Two qubits with XY exchange, and one mode with anisotropic coupling

With Pauli matrices X, Y, Z and an untruncated oscillator a, in units of a's quantum,
H = 0.5(Z₁ + Z₂) − 0.5(X₁X₂ + Y₁Y₂) + a†a + [(0.6(X₁ − X₂) − 0.3i(Y₁ − Y₂))a† + h.c.].
Bound the ground energy E from below, by sums of squares and by constraints on the ground state's moments.

Bounds are rounded outwards (lower ones down, upper ones up). Gaps and percentages come from the printed numbers, unless stated otherwise.

H is real and commutes with Z₁Z₂(−1)^(a†a) and the relabelling (2 → 1, 1 → 2, a → −a). A Ritz state with up to 12 quanta gives E ≤ −1.27278, which is S ≈ 0.273 below the uncoupled level at −1.000. Dropping the square A†A with A = 0.6(X₁ − X₂) − 0.3i(Y₁ − Y₂) + a leaves −0.9 + 0.14(Z₁ + Z₂) + 0.22X₁X₂ − 0.32Y₁Y₂, so E ≥ −1.5083, a gap of 0.86 S.

Any other squares A†A may be dropped too, if what remains acts on the qubits alone. Letting A combine a, a† and qubit operators of the same symmetry gives −1.3261, closing 77% of that gap. Further terms in A, the best pair first, with the runners-up in brackets:
Y₁Y₂a and Y₁Y₂a†: −1.2940, 91% closed (in their place, the pair with Z₁Z₂a would reach about −1.2952 and that with X₁X₂a −1.3165).

Pruned and rounded, such a certificate is H = R + Σ Qᵢⱼvᵢ†vⱼ, with Q positive semidefinite and given by its lower triangle:
v = (X₁ − X₂, i(Y₁ − Y₂), X₁Z₂ − Z₁X₂, i(Y₁Z₂ − Z₁Y₂), a, a†),
Q = [0.363; −0.167, 0.107; 0.009, −0.044, 0.057; 0.046, 0.007, −0.04, 0.039; 0.571, −0.283, 0.045, 0.042, 0.947; 0.029, 0.017, −0.045, 0.042, 0, 0.053].
Expanding reproduces H's terms with oscillators, here up to adjoints and relabelling:
X₁a: 0.571 + 0.029 = 0.6
iY₁a: 0.283 + 0.017 = 0.3
a†a: 0.947 + 0.053 = 1
X₁Z₂a: 0.045 − 0.045 = 0
iY₁Z₂a: −0.042 + 0.042 = 0
What remains is R = −1.185 + 0.054(Z₁ + Z₂) + 0.128X₁X₂ + 0.012Y₁Y₂ + 0.008Z₁Z₂, whose lowest eigenvalue gives E ≥ −1.336. This short version closes 73% of the first gap.

Allowing every A that is linear in the oscillator is the same as minimizing ⟨H⟩ over moments of degree 2 with all ⟨A†A⟩ ≥ 0, and gives −1.2937. An eigenstate also has ⟨[H, O]⟩ = 0, which that optimum violates. Of the most violated cases, these four gain most, with shares from unrounded bounds:
[H, X₁a] = −0.6 − 0.3Z₁ + 0.6X₁X₂ − 0.3iX₁Y₂ − X₁a + iY₁a + iZ₁Y₂a + 0.6(Z₁a² − Z₁a†a) has the mean 0.057. Imposed alone, it closes 19% of what is left.
[H, X₁Z₂a] = −0.6Z₂ − 0.3(X₁X₂ + Z₁Z₂) + 0.6iX₁Y₂ + iY₂a − X₁Z₂a + iY₁Z₂a + 0.6(X₁X₂a² − X₁X₂a†a + Z₁Z₂a² − Z₁Z₂a†a) + 1.2i(X₁Y₂a² + X₁Y₂a†a) has the mean 0.016. Imposed alone, it closes 1.7% of what is left.
[H, iY₁Z₂a] = −0.3Z₂ − 0.3iY₁X₂ − 0.6(Y₁Y₂ + Z₁Z₂) + X₂a + X₁Z₂a − iY₁Z₂a + 0.6i(Y₁X₂a² − Y₁X₂a†a) − 1.2(Y₁Y₂a² + Y₁Y₂a†a + Z₁Z₂a² + Z₁Z₂a†a) has the mean −0.057. Imposed alone, it closes under 1% of what is left.
[H, iY₁a] = −0.3 − 0.6Z₁ + 0.6iY₁X₂ + 0.3Y₁Y₂ + X₁a − iY₁a + Z₁X₂a − 1.2(Z₁a² + Z₁a†a) has the mean −0.016. Imposed alone, it closes under 1% of what is left.
A ground state has ⟨O†[H, O]⟩ ≥ 0 as well, since O cannot lower its energy. One case limits the fourth moment:
O = a²: ⟨1.2(X₁a†²a − X₂a†²a) − 0.6i(Y₁a†²a − Y₂a†²a) + 2a†²a²⟩ ≤ 0.

In the table O runs over the products whose commutator fits the degree, and ⟨Oᵢ†[H, Oⱼ]⟩ is a positive matrix.
constraints | moments | lower bound | gap/S | time
degree 2: squares | 19 | −1.2937 | 0.077 | 10 ms
and [H, O] | 19 | −1.2782 | 0.020 | 20 ms
and O†[H, O] | 19 | −1.2782 | 0.020 | 30 ms
degree 4: squares alone | 44 | −1.2937 | 0.077 | 40 ms
and O†[H, O] for O = a² | 44 | −1.2747 | 0.0070 | 30 ms
and [H, O] | 44 | −1.27343 | 0.0024 | 30 ms
and O†[H, O] | 44 | −1.27289* | 4.0e-4 | 0.1 s
*Proved, but the solver was too inaccurate to tell whether these constraints give more.
Squares of degree 4 alone gain nothing, as their quartic terms cannot cancel. The solver's residuals are bounded with the ground state's ‖aᵏψ‖ ≤ 1.8ᵏ, which follows from taking those powers for O. Maximizing ⟨H⟩ under the last row's constraints gives E ≤ −1.259 with no trial state.

With ⟨H⟩ held below the Ritz bound, the sixth row encloses these moments of the equal mixture of ground states:
moment | first row's optimum (uncertified) | proved
⟨Z₁⟩ | −0.554 | [−0.586, −0.575]
⟨X₁X₂⟩ | −0.763 | [−0.74, −0.72]
⟨Y₁Y₂⟩ | 0.293 | [0.254, 0.261]
⟨X₁a⟩ | −0.808 | [−0.77, −0.74]
⟨iY₁a⟩ | 0.080 | [0.069, 0.075]
⟨a²⟩ | 1.018 | [0.94, 0.96]
⟨a†a⟩ | 0.869 | [0.78, 0.81]